One electron on the bare nuclei of HClO₂S₂ (SMILES O=S(=O)(S)Cl)

The 6 nuclei of HClO₂S₂ are fixed by this idealized Z-matrix, in bohr and degrees:
O1
S2 O1 2.75
O3 S2 2.75 O1 122.5
S4 S2 3.9 O1 108 O3 −126
Cl5 S2 3.85 O1 105.5 O3 121
H6 S4 2.55 S2 94.5 O1 67
One nonrelativistic electron in ℝ³ has H = −½Δ − Σ Zᵢ/rᵢ in atomic units. We enclose the deepest levels of this ion, HClO₂S₂⁶⁵⁺.

Bounds are rounded outwards (lower ones down, upper ones up). Percentages come from the printed numbers.

Near a nucleus Z, the other 5 attract by Φ + U₁ + U₂ + …, where the multipole Uₗ has the angular mean square (Mₗrˡ)²/(2l+1), so M₁ is the field. Its 1s level should be near e = −Z²/2 − Φ. Distances are shown rounded, but all sums use them unrounded.
S2: Φ = 2×8/2.75 + 16/3.9 + 17/3.85 + 1/4.82 ≈ 14.544, so e ≈ −142.544. The fields, 1.1 from Cl5, 1.1 from O1, 1.1 from O3, 1.1 from S4 and 1 more, combine to M₁ = 0.321; M₂ = 0.215 and M₃ = 0.317.
S4: Φ = 2×8/5.42 + 16/3.9 + 17/6.19 + 1/2.55 ≈ 10.194, so e ≈ −138.194. The fields, 1.1 from S2, 0.44 from Cl5, 0.27 from O3, 0.27 from O1 and 1 more, combine to M₁ = 1.87; M₂ = 0.346 and M₃ = 0.083.
Cl5: Φ = 8/5.30 + 16/3.85 + 8/5.31 + 16/6.19 + 1/8.10 ≈ 9.881, so e ≈ −154.381. The fields, 1.1 from S2, 0.42 from S4, 0.29 from O1, 0.28 from O3 and 1 more, combine to M₁ = 1.92; M₂ = 0.380 and M₃ = 0.080.

Cutting space into disjoint balls and their exterior, with Neumann conditions, lowers every level. For a nucleus alone in a ball of radius d, the slopes of hydrogen's regular s and p solutions at Zd give floors, in units of Z²: Cl (d = 0.9) has its first two levels above −0.501×289 and −0.126×289; S (d = 0.8) has its first two levels above −0.501×256 and −0.129×256; O (d = 0.6) has no level under −0.509×64; H (d = 0.5) has no level under −3.056. In S2's ball the others attract by at most Σ Z/(distance − 0.8) ≈ 2×8/1.95 + 16/3.1 + 17/3.05 + 1/4.02, which rounds up to 19.2. The exterior's potential is harmonic, so it is lowest on some ball's surface. For each ball, here are that attraction, the floors under its first two levels, and the floor under the potential on its surface.
ball | others | first | second | surface
O1, O3 | 16.5 | −49.1 | – | −29.9
S2 | 19.2 | −147.5 | −52.3 | −39.2
S4 | 12.4 | −140.7 | −45.5 | −32.4
Cl5 | 12.3 | −157.1 | −48.8 | −31.2
H6 | 16.9 | −20.0 | – | −18.9
So at most 3 levels lie under ρ = −52.3, set by S2's second level, and the ground energy is at least −157.1, against −2178 for the united atom. The balls tried give no ρ a full hartree above the 1s levels of O, so those aren't enclosed.

With that count, Temple's lower bound lies about σ²/(−52.3 − e) under the energy of a trial function with variance σ². A plain 1s has σ² ≈ M₁²/Z² + 9M₂²/2Z⁴ + 45M₃²/Z⁶. The factor 1 + Σ Uₗ(1/(lZ²) + r/((l+1)Z)), over l ≤ L, cancels those multipoles and gains about 9M₁²/4Z⁴ + 15M₂²/2Z⁶ + 525M₃²/8Z⁸.
S2: σ² ≈ 0.321²/256 + 0.215²/14564 + 0.317²/372827 ≈ 0.00041, and with every remainder bounded it is at most 0.00041, costing 0.00041/90.2 = 4.5×10⁻⁶. Polarizing gains 3.5×10⁻⁶ + 2.1×10⁻⁸ + 1.5×10⁻⁹, and leaves σ² ≤ 3.5×10⁻⁶, 2.8×10⁻⁷, 1.1×10⁻⁹ for L = 1, 2, 3.
S4: σ² ≈ 1.87²/256 + 0.346²/14564 + 0.083²/372827 ≈ 0.014, and with every remainder bounded it is at most 0.014, costing 0.014/85.9 = 0.00016. Polarizing gains 0.00012 + 5.4×10⁻⁸ + 1.1×10⁻¹⁰, and leaves σ² ≤ 9.6×10⁻⁶, 1.3×10⁻⁷, 1.1×10⁻⁷ for L = 1, 2, 3.
Cl5: σ² ≈ 1.92²/289 + 0.380²/18560 + 0.080²/536390 ≈ 0.013, and with every remainder bounded it is at most 0.013, costing 0.013/102 = 0.00013. Polarizing gains 9.9×10⁻⁵ + 4.5×10⁻⁸ + 6.0×10⁻¹¹, and leaves σ² ≤ 8.9×10⁻⁶, 8.6×10⁻⁸, 7.2×10⁻⁸ for L = 1, 2, 3.

Lehmann's method treats the 3 functions together: if (H−λ)(H−ρ) is negative on the span of m of them, m levels lie between λ and ρ. Terms between sites are bounded by Cauchy–Schwarz. This and Ritz's upper bounds take 0.2 s of interval arithmetic. The table has each level's enclosure without polarization, its widths before rounding as L grows, and the best enclosure.
level | near | L=0 | widths at L=1, 2, 3 | best | width/Φ
1 | Cl5 | [−154.38153, −154.38140] | 9×10⁻⁸, 8×10⁻¹⁰, 6×10⁻¹⁰ | [−154.381503698, −154.381503696] | 2×10⁻⁸%
2 | S2 | [−142.5436225, −142.5436179] | 4×10⁻⁸, 3×10⁻⁹, 2×10⁻¹¹ | [−142.543621506, −142.543621505] | 7×10⁻⁹%
3 | S4 | [−138.19434, −138.19417] | 1×10⁻⁷, 1×10⁻⁹, 1×10⁻⁹ | [−138.194295126, −138.194295124] | 2×10⁻⁸%

The S levels spread over at least 4.34, from S2 up to S4. To more digits S4's e is in [−138.1941747, −138.1941746], so level 3 lies between 0.000120 and 0.000121 below it. The balls' −157.1 was 1.8% too low.